Extending a lower bound as orbitals are added: 3 electrons in 4 orbitals of SiS⁻ at 2.09 Å

SiS⁻, with its nuclei 2.09 Å apart along z. We keep 3 electrons in 4 localized ROHF/cc-pVDZ orbitals of the doublet, and freeze the other 28. Filled in the mean field: 1 = σ(Si–S). Half filled: 2 = πx*(Si–S). Empty: 3 = σ*(Si–S), 4 = πy*(Si–S).

Let a_p and b_p remove an up and a down electron from orbital p, and E_pq = a_p†a_q + b_p†b_q. Then H = Σ h_pq E_pq + ½ Σ (pq|rs) (E_pq E_rs − δ_qr E_ps) is defined by these rounded integrals, with h_pq = h_qp and (pq|rs) = (qp|rs) = (rs|pq). Any others are set to zero. That can drop small repulsion integrals. With that and the rounding, this H is only a model of the active space. Energies are in millihartree.
h11 = −1276, h22 = −587, h33 = −524, h44 = −629, h13 = 24
(11|11) = 559, (11|22) = 284, (11|33) = 416, (11|44) = 317, (22|22) = 315, (22|33) = 289, (22|44) = 291, (33|33) = 367, (33|44) = 312, (44|44) = 339
(12|12) = 6, (13|13) = 81, (14|14) = 9, (23|23) = 16, (24|24) = 16, (34|34) = 21
(11|13) = −51, (22|13) = 30, (33|13) = −11, (44|13) = 24
(12|23) = 7, (14|34) = 7

We have numbered the empty orbitals roughly in order of falling occupation, from a preliminary diagonalization of the whole active space. We begin with orbitals 1 to 3, dropping every term of H that has another, and then bring back orbital 4. H, E₀, the operators and the sums over orbitals always refer to the orbitals kept so far.

E₀ is the lowest energy of this finite-basis H for 3 electrons with total spin 1/2. ⟨H⟩ is linear in the moments γ_pq = ⟨E_pq⟩ and Γ(pq|rs) = ⟨E_pq E_rs⟩ − δ_qr γ_ps, the spin-free one- and two-electron reduced density matrices (RDMs). As H is real, we can take the state to be real, with γ_pq = γ_qp and Γ(pq|rs) = Γ(rs|pq) = Γ(qp|sr). Minimizing ⟨H⟩ over all values of the moments that meet a chosen set of necessary conditions is a semidefinite program, and gives a lower bound (the variational 2-RDM method, or bootstrap).

Our operators are the excitations E_pq, the triplet excitations M_pq = √6 b_p†a_q, the singlet pairs S_pq = b_q a_p + b_p a_q, the triplet pairs T_pq = √6 a_q a_p, the hole pairs S† and T†, and c_p = √2 a_p and c†. The square roots only clear fractions. Averaging a state over all directions of its spin leaves γ and Γ unchanged, so we always do so, for trial states too. Then γ and Γ determine the averages of our operators' products. Normal ordering gives
⟨M_pq†M_rs⟩ = 3δ_pr γ_qs − Γ(qp|rs) − 2Γ(qs|rp)
⟨S_pq†S_rs⟩ = Γ(pr|qs) + Γ(ps|qr)
⟨T_pq†T_rs⟩ = Γ(pr|qs) − Γ(ps|qr)
For holes, add 2δ_pq w_rs + 2δ_rs w_pq − δ_ps w_rq − δ_rq w_ps to each Γ(pq|rs), where w = δ − γ.

The N-representability conditions that we impose are:
- Sum rules, two for the number of electrons and one for the total spin: Σ γ_pp = 3, Σ_r Γ(pq|rr) = 2γ_pq and Σ Γ(pq|qp) = 0.
- Box bounds: 0 ≤ γ_pp ≤ 2, 0 ≤ Γ(pp|qq) ≤ 4, and any other γ is within ±1 and Γ within ±2.
- ⟨A†A⟩ ≥ 0 for each single operator A above.
- The square O†O has ⟨O†O⟩ ≥ 0 for every real combination O of the operators in a chosen basis, so that their moment matrix ⟨A†B⟩ is positive semidefinite. It has a block for each type of operator, and the constant 1 counts as type E. Complete blocks give the P (S, T), Q (S†, T†) and G (E, M) conditions.

This H is small enough to diagonalize, so we do that first. To make a trial state, we take the main kets of the exact lowest state, and optimize and round their amplitudes. This trial state, which we don't normalize, gives an upper bound. In its kets, pq creates the singlet pair a_p†b_q† + a_q†b_p†, pp creates a_p†b_p†, and a lone p creates a_p†.
ψ = 500|11 2⟩ − 31|33 2⟩ − 6|12 3⟩
Its energy is U ≈ −2023.151, and its correlation energy, counted from its first ket, is 5.2. The orbitals hold 1.99, 1.00 and 0.01 electrons. By the gap we mean U minus the lower bound, and by a gain or loss a rise or fall of the lower bound. We also solve with complete blocks beforehand, and use that bound and E₀ to judge our progress and decide when to stop.

We start with these operators in the basis:
Complete blocks: M, S, T
The bound is then −2023.346.

At each step we look for single operators or small groups that would rule out the current minimizer, and shortlist them, mainly by cheap estimates that use ψ. We try each candidate by solving again, and keep the one that raises the bound most per operator. Those that we show or work through are picked afterwards: the winner, and a sample that favours large gains and violations. Choices are made before rounding, and ties or very near ties are broken arbitrarily. Gains, losses and computed bounds follow from the rounded gaps, so a very small gain or loss shows as zero. Moments, matrix entries, weights and other diagnostics are each rounded from unrounded values, so they can disagree in the last digits, or show as zero when small. Numbers are computed in floating point unless they are called proved. Proved bounds are rounded outwards, and the windows between them come from the printed numbers, as do percentages. By the minimizer we mean the optimal moments, taken near their analytic centre if they aren't unique.

We add nothing here, and accept this gap against the 0.080 that complete blocks would leave. We try removing each operator in turn, and drop M23, M32, T12, T13 and T23, which add little. The gap is then 0.195.

The sum-of-squares certificate for the conditions that we chose, rounded to rational numbers and verified in exact arithmetic, proves E₀ ≥ −2023.347.

With the trial state, we have proved −2023.347 ≤ E₀ ≤ −2023.151, a window of 0.196, or 3.8% of ψ's correlation energy. Our earlier diagonalization gave E₀ ≈ −2023.157, so the lower bound is off by 0.190 and the upper by 0.006.

Now bring back orbital 4, πy*(Si–S). That can lower E₀, so the last lower bound need not hold.

As before, we first diagonalize H, solve with complete blocks, and make a trial state:
ψ = 100|11 2⟩ − 6|33 2⟩ − |12 3⟩ − |44 2⟩
Its energy is U ≈ −2023.189, and its correlation energy, counted from its first ket, is 5.2. The orbitals hold 1.99, 1.00, 0.01 and 0.00 electrons.

With the basis that we have, the bound is −2172.2.

The dual solution is a certificate: it writes ⟨H⟩ as the bound plus nonnegative terms, such as weighted squares. A term's slack is its value in ψ, so the slacks add up to the gap and show where the bound, or ψ, falls short. In a tight certificate, an operator's square can therefore have a large weight only if the operator nearly annihilates ψ. A certificate's split into squares isn't unique, so squares that we quote in different places can come from different splits.

No operator in the basis acts on the new orbital yet. So for as long as box bounds account for over 30% of the gap, we try whole classes of operators that do, and keep the class that gains most per operator if it closes at least a fifth of the gap. The gap is 149.0.
Slack in each block or other part of the certificate, leaving out any that rounds to zero: box bounds 148, S 1.
Terms with most slack, taking at most one from each block: 21(2 + Γ(34|34)) has 42; 16(2 + Γ(24|24)) has 32.
The off-diagonal moments that lower the minimizer's energy most, relative to ψ, are Γ(34|34) = −2 (0.00 in ψ; coefficient 21 in ⟨H⟩, counting every term with this moment), Γ(24|24) = −2 (0.00 in ψ; coefficient 16 in ⟨H⟩), Γ(14|43) = −2 (0.00 in ψ; coefficient 14 in ⟨H⟩) and Γ(14|34) = −2 (0.00 in ψ; coefficient 14 in ⟨H⟩).
add | gain
E14, E24, E34 | 28.0
E14, E24, E34, E41, E42, E43, E44 | 143.8
E41, E42, E43 | 25.1
M14, M24, M34 | 12.7
M14, M24, M34, M41, M42, M43, M44 | 144.5
M41, M42, M43 | 5.0
S14, S24, S34, S44 | 142.7
S14†, S24†, S34†, S44† | 20.4
T14, T24, T34 | 26.0
T14†, T24†, T34† | 15.9
We keep S14, S24, S34 and S44.

If a square averages to −v at the minimizer, forcing it up to zero should raise the bound by about kv²/2, where k is its stiffness. A new operator often gains more than that, since it allows other squares too. One extra solve gives the stiffness of every square: 1/k = gᵀ(∇²Φ)⁻¹g, where g is the gradient of that average with respect to the independent moments, and Φ = −μ Σ log det is the interior-point solver's barrier, summed over the blocks and scalar inequalities, at the central path's point with μ = gap/200.

Step 1. The gap is 6.34. We try 22 candidates, and show 10.
(a) The minimizer has Γ(13|22) = −0.49 (0.01 in ψ; coefficient 60 in ⟨H⟩). For A = S12† and B = S23†,
⟨A†A⟩ = 2 − γ11 − γ22 + Γ(11|22) + Γ(12|21) = 0.003
⟨A†B⟩ = −γ13 + Γ(12|23) + Γ(13|22) = −0.21, ⟨B†B⟩ = 2 − γ22 − γ33 + Γ(22|33) + Γ(23|32) = 1.01
So O = A + 0.2B has ⟨O†O⟩ = −0.041, against 0.036 in ψ.
Adding S12† and S23† would give the enlarged matrix the lowest eigenvalue −0.041, whose eigenvector's square has stiffness 1700, which suggests a gain of 1.4. They gain 1.22.
(b) The minimizer has Γ(14|43) = −0.53 (0.00 in ψ; coefficient 14 in ⟨H⟩), γ33 = 0.02, γ44 = 0.00, Γ(11|33) = 0.01, Γ(13|31) = −0.01, Γ(13|44) = 0.53 and Γ(44|44) = 0.00. For O = M13 − M44,
⟨O†O⟩ = [3γ33 − 2Γ(11|33) − Γ(13|31)] + [3γ44 − 3Γ(44|44)] + 2[Γ(13|44) + 2Γ(14|43)] = 0.05 + 0.00 − 1.06 = −1.01, against 0.02 in ψ.
Adding M44 would give eigenvalue −0.51 and stiffness 35, so we expect 4.6. It gains 5.94.
(c) The minimizer has Γ(13|22) = −0.49 (0.01 in ψ; coefficient 60 in ⟨H⟩), Γ(12|23) = 0.32 (−0.02 in ψ; coefficient 14 in ⟨H⟩), Γ(11|22) = 1.98, Γ(12|21) = −1.00, Γ(22|33) = 0.02 and Γ(23|32) = 0.02. For O = T23 − 0.3 T12,
⟨O†O⟩ = [Γ(22|33) − Γ(23|32)] + 0.09[Γ(11|22) − Γ(12|21)] − 0.6[Γ(12|23) − Γ(13|22)] = 0.00 + 0.27 − 0.49 = −0.22, against 0.30 in ψ.
Adding T12 and T23 would give eigenvalue −0.20 and stiffness 55, so we expect 1.1. They gain 3.10.
Gains from other candidates: E13, E22 and E44 → 5.90; E13 and E44 → 5.90; E14 and E34 → 5.96; E31 and E44 → 1.99; M14 and M34 → 5.58; M23 → 2.88; T14 and T34 → 5.98.
We keep M44, which flips the spin in πy*(Si–S). The new certificate has M44 in the square of M13 + 0.13 M11 − 0.07 M33 − 0.06 M31 − 0.05 M44 + …, with weight 208, and its cross terms with M44 supply 19 of the coefficient 48 of Γ(13|44) in ⟨H⟩.

With 5 operators added, the gap is 0.402. We stop here, and accept this gap against the 0.183 that complete blocks would leave. We try removing each operator in turn, and drop M12, M21 and S24, which add little. The gap is then 0.405.

The sum-of-squares certificate for the conditions that we chose, rounded to rational numbers and verified in exact arithmetic, proves E₀ ≥ −2023.595. These are some of its main squares:
weight | operator | slack
211 | M13 + 0.12 M11 − 0.06 M31 − 0.05 M44 + … | 0.038
149 | S13 − 0.18 S33 + … | 0.004
81 | S22 + 0.06 S33 + 0.05 S44 + … | 0.077
76 | S44 + 0.07 S33 + 0.03 S11 | 0.067
35 | M33 − 0.21 M11 + … | 0.015
To see why M13 and M31 go together, note that M13|33 2⟩ = −M31|11 2⟩. These kets have amplitudes −6 and 100 in ψ, so they cancel in M13 − 0.06 M31. Its square averages to 0.00030 in ψ, against 0.022 for M13 alone.
Since S13 takes an electron from the nearly empty σ*(Si–S), it nearly annihilates ψ, and its square averages to only 0.0001 there.
Since S33 takes an electron from the nearly empty σ*(Si–S), it nearly annihilates ψ, and its square averages to only 0.014 there.

With the trial state, we have proved −2023.595 ≤ E₀ ≤ −2023.189, a window of 0.406, or 7.8% of ψ's correlation energy. Our earlier diagonalization gave E₀ ≈ −2023.212, so the lower bound is off by 0.383 and the upper by 0.023.

Here is a summary, with the gaps that complete blocks would leave, alone and with the T1 and T2 conditions (⟨O†O + OO†⟩ ≥ 0 for every cubic O):
orbitals | operators kept | gap | with P, Q and G | with T1 and T2 too
3 | 13 | 0.195 | 0.080 | 0.006
4 | 15 | 0.405 | 0.183 | 0.023